A particle in a floor plan of eight rectangles

· A · · ·
· B · · ·
C D E F G
· · H · ·

The columns are 1, 2, 2, 1 and 1 wide, and the rows, from the top, 2, 3, 1 and 4 high. Bound the lowest eigenvalue λ of the continuum −∇² in the lettered region, with ψ = 0 on its walls. How is the kinetic energy shared between the directions?

Bounds, including the ranges in percent, are rounded outwards (lower ones down, upper ones up). Gaps and those ranges come from the printed bounds.

Enlarging the region lowers λ, so the enclosing 7×10 box gives λ ≥ π²(1/49 + 1/100) ≥ 0.3001. Rounding it into a disc of the same area 25 also lowers it (Faber–Krahn), so λ ≥ 2.4048²π/25 ≥ 0.7267. Along a wall-to-wall chord of length ℓ, the kinetic energy is at least π²/ℓ² per unit probability. Summed over the axis-parallel chords through a point, 1/ℓ² is 1/49 + 1/36 = 85/1764 in D; 1/49 + 1/25 = 74/1225 in E; 1/36 + 1/4 = 5/18 in A and B; 1/25 + 1/4 = 29/100 in H; 1/49 + 1 = 50/49 in C, F and G. So λ ≥ 85π²/1764 ≥ 0.4755.

The inscribed 2×6 rectangle ABD gives λ ≤ 5π²/18 ≤ 2.742. A better trial state mixes the normalized ground states of three rectangles, each extended by zero: u₁ on ABD (2×6, level 2.742), u₂ on EH (2×5, level 2.863) and u₃ on CDEFG (7×1, level 10.08). Where they overlap, (∫uᵢuⱼ, ∫∇uᵢ·∇uⱼ) is (0.0697, 0.0332) for u₁u₃; (0.113, 0.0677) for u₂u₃. These are rounded to the safe side, and ψ = 50u₁ + 2u₂ + u₃ has ∫ψ² ≥ 2512.422 and ∫|∇ψ|² ≤ 6880.1228, so λ ≤ 2.739.

Hersch's method gives each shared edge its own number p, and adds p∫ψ² over that edge to the energy on one side and −p∫ψ² on the other, which changes nothing in total. Each rectangle then separates into intervals with these Robin coefficients at their ends (∞ at walls), and λ is at least the lowest rectangle's level. The table gives each interval's two coefficients and its ground state, with rounded constants and coordinates measured within the rectangle, and adds up the exact levels, each rounded down.

rectangle | x ends: ground state | y ends: ground state | level ≥
A | (∞, ∞): sin(πx/2) | (−0.3, ∞): sin(0.526(2−y)) | 2.467 + 0.277 = 2.744
B | (∞, ∞): sin(πx/2) | (0.2, 0.3): cos(0.382y − 0.48) | 2.467 + 0.146 = 2.613
C | (∞, −2.7): sinh(2.67x) | (∞, ∞): sin(πy) | −7.153 + 9.869 = 2.716
D | (2.7, 0.2): sin(0.773x + 0.28) | (∞, −0.2): sin(1.43y) | 0.597 + 2.050 = 2.647
E | (−0.2, 2.6): sin(0.500(2−x) + 0.19) | (0, ∞): cos(πy/2) | 0.250 + 2.467 = 2.717
F | (−2.6, 2.7): sinh(2.60(1−x) + 2.0) | (∞, ∞): sin(πy) | −6.758 + 9.869 = 3.111
G | (−2.7, ∞): sinh(2.67(1−x)) | (∞, ∞): sin(πy) | −7.153 + 9.869 = 2.716
H | (∞, ∞): sin(πx/2) | (∞, 0): sin(πy/8) | 2.467 + 0.154 = 2.621

Hence λ ≥ 2.613, set by B. Subdividing tightens this. Each row below uses the optimal p on its grid for the lower bound, and Rayleigh–Ritz with piecewise biquadratic functions for the upper one. Graded parts grow as 1:3:5:… from both ends.

parts per side | numbers p | functions | lower | upper | gap/upper | time
1 | 7 | 15 | 2.635 | 2.753 | 4.3% | 5 ms
2 equal | 46 | 93 | 2.673 | 2.736 | 2.3% | 10 ms
4 equal | 220 | 441 | 2.698 | 2.717 | 0.70% | 20 ms
8 equal | 952 | 1905 | 2.7074 | 2.7145 | 0.26% | 70 ms
8 graded | 952 | 1905 | 2.7109 | 2.7140 | 0.11% | 60 ms
16 graded | 3952 | 7905 | 2.71289 | 2.71374 | 0.031% | 0.3 s

The certificate's 2.613 closes 95% of the gap between Faber–Krahn's 0.7267 and the upper bound 2.71374.

Let T be the ground state's kinetic energy along the x axis. Multiplying that term by t is the same as dividing lengths along the axis by √t, and the new level is at most 2.71374 + (t − 1)T.

t | lower | upper | hence
0.25 | 0.88834 | 0.88850 | T ≤ 2.44
0.64 | 1.8409 | 1.8416 | T ≤ 2.43
0.81 | 2.2537 | 2.2547 | T ≤ 2.43
1.21 | 3.2138 | 3.2163 | T ≥ 2.38
1.44 | 3.7514 | 3.7559 | T ≥ 2.35
4 | 7.301 | 7.347 | T ≥ 1.52

With 2.71289 ≤ λ ≤ 2.71374, T is 87% to 90% of λ along x (the best trial state has 88.7%).